A spin-1 Coulomb problem with Rashba coupling, in a Zeeman field

In effective atomic units, H = ½p² + 1.5(S_xp_y − S_yp_x) − S_z − 1/r, with spin-1 matrices S. Enclose E, the lowest level with J_z = L_z + S_z = 1, in the 2D continuum.

Bounds, including intermediate ones, are rounded outwards (lower ones down, upper ones up), and each ε up to which W ≥ 0 is proved is rounded down. Gaps and percentages come from the printed numbers.

Without the attraction, H₀ has the lowest band ½p² − √((1.5p_y)² + (1.5p_x)² + 1²). At its minimum the spin makes an angle with the field whose cosine is 4/9, and the energy is E₀ = −1.5²/2 − 1²/4.5 = −97/72.

Absorbing the coupling into a matrix gauge field costs at most (2.25 + 2.25)/2, so the diamagnetic inequality gives E ≥ −2 − 2.25 − 1 = −5.25. Giving 0.285p² to the attraction puts its lowest level in this sector, n = 1/2, at −2/0.57. Then the band of H₀ − 0.285p² starts at −1.5²/0.86 − 0.43·1²/4.5 ≥ −2.712. Together, E ≥ −6.221. From above, the trial function e^(−λr) with n, m, spin = 1/2, 0, +1 has ⟨H⟩ = 0.5λ² − 2λ − 1, and λ = 2 gives E ≤ −3.

To prove E ≥ ε, show that H − ε has no negative eigenvalue. For a share t of the kinetic energy, write H − ε = [t(p² + λ²)/2 − 1/r] + W. The bracket is diagonal in the Sturmians, which are Coulomb functions with the common exponent λ and ⟨1/r⟩ = 1. Its entries are tλn − 1, with n = radial nodes + |m| + ½, so only the first few are negative. If W ≥ 0, then W ≥ WP(PWP)⁻¹PW for any projector P (Aronszajn), and with P on a few Sturmians that leaves a finite matrix. For one function φ, with w = ⟨s, Wφ⟩ on each Sturmian s, the determinant changes sign, so that one negative eigenvalue is lifted, if ⟨φ, Wφ⟩ + Σw²/(tλn − 1) < 0. Sturmians left out of a table have w = 0.

Take t = 0.46, λ = 3 and ε = −4.28. Then the band of H₀ − 0.23p² starts at −1.5²/1.08 − 0.54·1²/4.5 = −661/300. That is at least ε + tλ²/2 = −2.21, so W ≥ 0. For the single Sturmian φ with n, m, spin = 1/2, 0, +1,
  Wφ = [0.81/r − 0.22 + 1.5(S_xp_y − S_yp_x) − S_z]φ.
The table has each operator's element between s and φ at λ = 1. By scaling, w is their sum with the weights −0.22/3 ≈ −0.073333, 1.5 and −1/3 ≈ −0.33333, plus 0.81 for s = φ.
s (n, m, spin) | overlap | S_xp_y − S_yp_x | S_z | w | tλn − 1 | w²/(tλn − 1)
1/2, 0, +1 | 1/2 | 0 | 1/2 | 0.6067 | −0.31 | −1.187
3/2, 0, +1 | −1/2 | 0 | −1/2 | 0.2033 | 1.07 | 0.03863
3/2, 1, 0 | 0 | 1/2 | 0 | 0.7500 | 1.07 | 0.5257
The last column and ⟨φ, Wφ⟩ = 0.6067 add up to −0.016 < 0. That lifts the bracket's only negative entry, so E ≥ −4.28.

A mixture φ = Σ c·s does better, at t = 0.28, λ = 4 and ε = −3.99. Then the band of H₀ − 0.14p² starts at −1.5²/1.44 − 0.72·1²/4.5 = −1.7225. That covers ε + tλ²/2 = −1.75. With ⟨X⟩ for ⟨s, Xφ⟩ at λ = 4,
  w = ⟨s, Wφ⟩ = 2.88·n·c − 4.01⟨1⟩ + 1.5⟨S_xp_y − S_yp_x⟩ − ⟨S_z⟩.
s (n, m, spin) | c | ⟨1⟩ | ⟨S_xp_y − S_yp_x⟩ | ⟨S_z⟩ | w | tλn − 1 | w²/(tλn − 1)
1/2, 0, +1 | 20 | 3.000 | −2.500 | 3.000 | 10.02 | −0.44 | −228.2
3/2, 0, +1 | −4 | −4.000 | 0.8660 | −4.000 | 4.059 | 0.68 | 24.23
3/2, 1, 0 | −5 | −2.0915 | 11.225 | 0 | 3.624 | 0.68 | 19.31
5/2, 0, +1 | 0 | 1.000 | 2.500 | 1.000 | −1.260 | 1.8 | 0.88
5/2, 1, 0 | 1 | 1.7075 | −3.4641 | 0 | −4.843 | 1.8 | 13.03
5/2, 2, −1 | 1 | 0.6250 | −6.124 | −0.6250 | −3.867 | 1.8 | 8.308
7/2, 0, +1 | 0 | 0 | −0.8660 | 0 | −1.299 | 2.92 | 0.58
7/2, 1, 0 | 0 | −0.35355 | −0.50000 | 0 | 0.6677 | 2.92 | 0.15
7/2, 2, −1 | 0 | −0.2795 | 1.581 | 0.2795 | 3.213 | 2.92 | 3.535
Here Σ cw = 157.3 and the last column sums to −158.2. Their total is negative, so E ≥ −3.99.

Now P takes all Sturmians with n ≤ N. The upper bound is Rayleigh–Ritz's in the same shells, with its own λ, and both are checked in interval arithmetic.
N | functions | λ | t | lower | upper | gap/binding | seconds, given λ
1/2 | 1 | 2.9 | 0.47 | −4.30 | −3.00 | 0.50 | 0.009
3/2 | 3 | 2.7 | 0.476 | −4.006 | −3.78 | 0.087 | 0.01
5/2 | 6 | 2.9 | 0.436 | −3.9573 | −3.9442 | 0.0050 | 0.01
9/2 | 12 | 2.9 | 0.436 | −3.953976 | −3.953852 | 4.8e-5 | 0.01
13/2 | 18 | 2.9 | 0.436 | −3.9539471 | −3.9539460 | 4.2e-7 | 0.01
λ and t are only roughly tuned in each row, so a row can do worse than an earlier bound. The binding energy obeys 2.6067237 ≤ E₀ − E ≤ 2.6067249, and relative gaps use its lower end. The earlier lower bounds fall short of the best upper one by 50% (diamagnetic inequality), 87% (shared kinetic energy), 13% (one-function projection) and 1.4% (mixture).

Perturbation theory from −2 adds −1 at first order, and −1.125 (|m| = 1) at second order. Its total, −4.125, is below the best lower bound by 6.6% of the binding energy.

At N = 9/2 and λ = 2.9, a small t leaves more Sturmians with tλn < 1, and a large t makes W ≥ 0 fail sooner:
t | 1/(tλ) | W ≥ 0 is proved up to ε = | lower
0.04 | 8.62 | −1.554 | none found
0.1 | 3.45 | −1.871 | −3.9556
0.2 | 1.72 | −2.426 | −3.95429
0.436 | 0.791 | −3.9534 | −3.953976
0.71 | 0.486 | −6.930 | −6.94

The best Ritz function's moments (uncertified), with the first trial's in brackets, are ⟨1/r⟩ ≈ 4.25 (4.00), ⟨r⟩ ≈ 0.454 (0.500), ⟨S_xp_y − S_yp_x⟩ ≈ −1.41 (0) and ⟨S_z⟩ ≈ 0.772 (1.00). The weights of abs(m) = 0, 1 and 2 are 0.7937, 0.1847 and 0.0216.

Other levels, bounded the same way:
sector | level | lower | upper | level − E ≥ | ≤
J_z = 0 | 1 | −3.8861 | −3.8858 | 0.0678 | 0.0682
J_z = 2 | 1 | −2.0577 | −2.0576 | 1.8962 | 1.8964
J_z = −1 | 1 | −2.7763 | −2.7762 | 1.1776 | 1.1778

Varying the Zeeman field:
Zeeman field | E₀ | binding at least | at most
0 | −1.125 | 2.1249 | 2.1250
0.5 | −85/72 | 2.4022 | 2.4023
1 | −97/72 | 2.6067 | 2.6068
2 | −145/72 | 2.7555 | 2.7556
4 | −4 | 2.5547 | 2.5548
So the binding energy isn't monotonic in it.